The ground-state spin of Mn₈ as an 8-site fragment of the face-centred cubic lattice

All 8 sites are Mn²⁺ (s = 5/2). H = Σ J Sᵢ·Sⱼ over 12 bonds (model values, cm⁻¹):
J = 3 on 1–3, 1–4, 1–6, 2–5, 2–7, 2–8, 3–4, 4–5, 4–6, 5–7, 6–7, 7–8
Without diagonalizing, which total spin from 0 to 20 has the least energy E(S)? M is the total Sᶻ.

Bounds are rounded outwards (lower ones down, upper ones up). Differences and the percentage come from the printed bounds.

Lieb–Mattis fails on the loop 1–3–4–1, with its 3 antiferromagnetic bonds. A best collinear state turns 3, 5, 6, 8 down and frustrates 1–4, 2–7, for an energy −225 + 2×37.5 = −150 and |M| = 0.

S(A) sums the spins on the sites A, and a ⊗ b → c gives the sizes of two spins and of their sum. In a coupled state Sᵢ acts as gᵢS(A) (projection theorem), with g = 1 at first. Joining A to B adds the energy K times the product S(A)·S(B), where K = Σ J gᵢgⱼ over the bonds between them:
  Align S(3,6) to 5: g = 1/2.
  Align S(4,7) to 5: g = 1/2.
  Align S(5,8) to 5: g = 1/2.
  S₂ with S(5,8), 5/2 ⊗ 5 → 5/2: product (8.75 − 8.75 − 30)/2 = −15, K = 2×3×(1/2) = 3, energy −45; g scales by (8.75 − 15)/8.75 = −5/7 and 12/7.
  S(2,5,8) with S(4,7), 5/2 ⊗ 5 → 5/2: product (8.75 − 8.75 − 30)/2 = −15, K = 3×(−5/7)×(1/2) + 3×3×(1/2)×(6/7) = 39/14, energy −585/14; g scales by (8.75 − 15)/8.75 = −5/7 and 12/7.
  S₁ with S(2,4,5,7,8), 5/2 ⊗ 5/2 → 5: product (30 − 8.75 − 8.75)/2 = 6.25, K = 3×(6/7) = 18/7, energy 225/14; g scales by 1/2 and 1/2.
  S(1,2,4,5,7,8) with S(3,6), 5 ⊗ 5 → 0: product (0 − 30 − 30)/2 = −30, K = 2×3×(1/2)×(1/2) + 3×3×(3/7)×(1/2) = 24/7, energy −720/7.
So min E ≤ −45 − 585/14 + 225/14 − 720/7 = −1215/7, with S = 0. A matrix-product state certifies E(0) ≤ −176.37. Any sector with a lower bound above that is out.

Split H − 15M into solvable pieces, whose minima add up to a lower bound. M′ is a piece's own M:
  2 S₁·S₃ − 6M′ is least at 5/2 ⊗ 5/2 → 2: 2×(−5.75) − 6×2 = −23.5; likewise S₂·S₈
  S₁·S₆ − 2.5M′ is least at 5/2 ⊗ 5/2 → 2: −5.75 − 2.5×2 = −10.75; likewise S₂·S₅
  2 S₄·S(3,5) − 6.5M′ is least at 5/2 ⊗ 5 → 5/2: 2×(−15) − 6.5×(5/2) = −46.25; likewise S₇·S(6,8)
  0.5 S(1,3,4)² − 2.5M′ is least at spin 3/2: 0.5×3.75 − 2.5×(3/2) = −1.875; likewise S(2,7,8)²
  S(1,4,6)² − 4M′ is least at spin 3/2: 3.75 − 4×(3/2) = −2.25; likewise S(2,5,7)²
  S(4,7)·S(5,6) − 2M′ is least at 5 ⊗ 5 → 1: −29 − 2×1 = −31
Bonds in several pieces get their full J: 2 + 1 = 3 on 1–3, 1–4, 1–6, 3–4, 4–5, 4–6 (and bonds equivalent by symmetry). The pieces' fields total 6 + 4 + 2×2.5 = 15 on 1, 2; 6.5 + 6 + 2.5 = 15 on 3, 8; 6.5 + 4 + 2.5 + 2 = 15 on 4, 5, 6, 7. Subtract the squares' s(s+1) terms, 78.75. The sum is −2×23.5 − 2×10.75 − 2×46.25 − 2×1.875 − 2×2.25 − 31 − 78.75 = −279, so at M = S, E(S) ≥ −279 + 15S. That reaches −176.37 at S ≈ 6.84, and excludes S ≥ 7.

A moment bound minimizes ⟨H⟩ requiring only ⟨O†O⟩ ≥ 0 for spin polynomials O of a given degree (at degree 3, scalars and vectors on connected sites), and that S² acts as S(S+1) in the moments used. Optimality adds two facts about a sector's lowest state: ⟨[H, Sᵢ·Sⱼ×Sₖ]⟩ = 0, and ⟨[O, [H, O]]⟩ ≥ 0 for O = Σ c Sᵢ·Sⱼ. Certified bounds on E(S) (costs are for S = 0), with a dash where one wasn't run:
S | multiplets | degree 1 (16 moments, <0.1 s) ≥ | degree 2 (230, 0.1 s) ≥ | + optimality (230, 0.2 s) ≥ | + degree 3 (1049, 2 s) ≥ | trial ≤
0 | 2666 | −210.01 | −176.58 | −176.51 | −176.38 | −176.37
1 | 7700 | −208.51 | −175.14 | −175.04 | −174.74 | −174.63
2 | 11,900 | −205.51 | −172.06 | – | – | –
3 | 14,875 | −201.01 | −167.40 | – | – | –
4 | 16,429 | −195.01 | −161.18 | – | – | –
5 | 16,576 | −187.51 | −153.40 | – | – | –
6 | 15,520 | −178.51 | −144.05 | – | – | –
The spins not listed are already excluded.

Degree 1 removes none; degree 2 removes S = 1 to 6. E(0) is enclosed to 0.01 cm⁻¹ (0.0057% of 176.37). So the ground state has S = 0, as the collinear state suggests. The lowest level of another spin lies between −174.74 + 176.37 = 1.63 and −174.63 + 176.38 = 1.75 cm⁻¹ higher.

Uncertified, symmetrized ⟨Sᵢ·Sⱼ⟩ at S = 0 in the last relaxation (trial state in brackets), for one bond of each symmetry class: −7.72 (−7.72) on 1–3, 5.90 (5.90) on 1–4, −7.05 (−7.05) on 1–6, −6.79 (−6.79) on 3–4, −6.94 (−6.94) on 4–5, −6.78 (−6.79) on 4–6.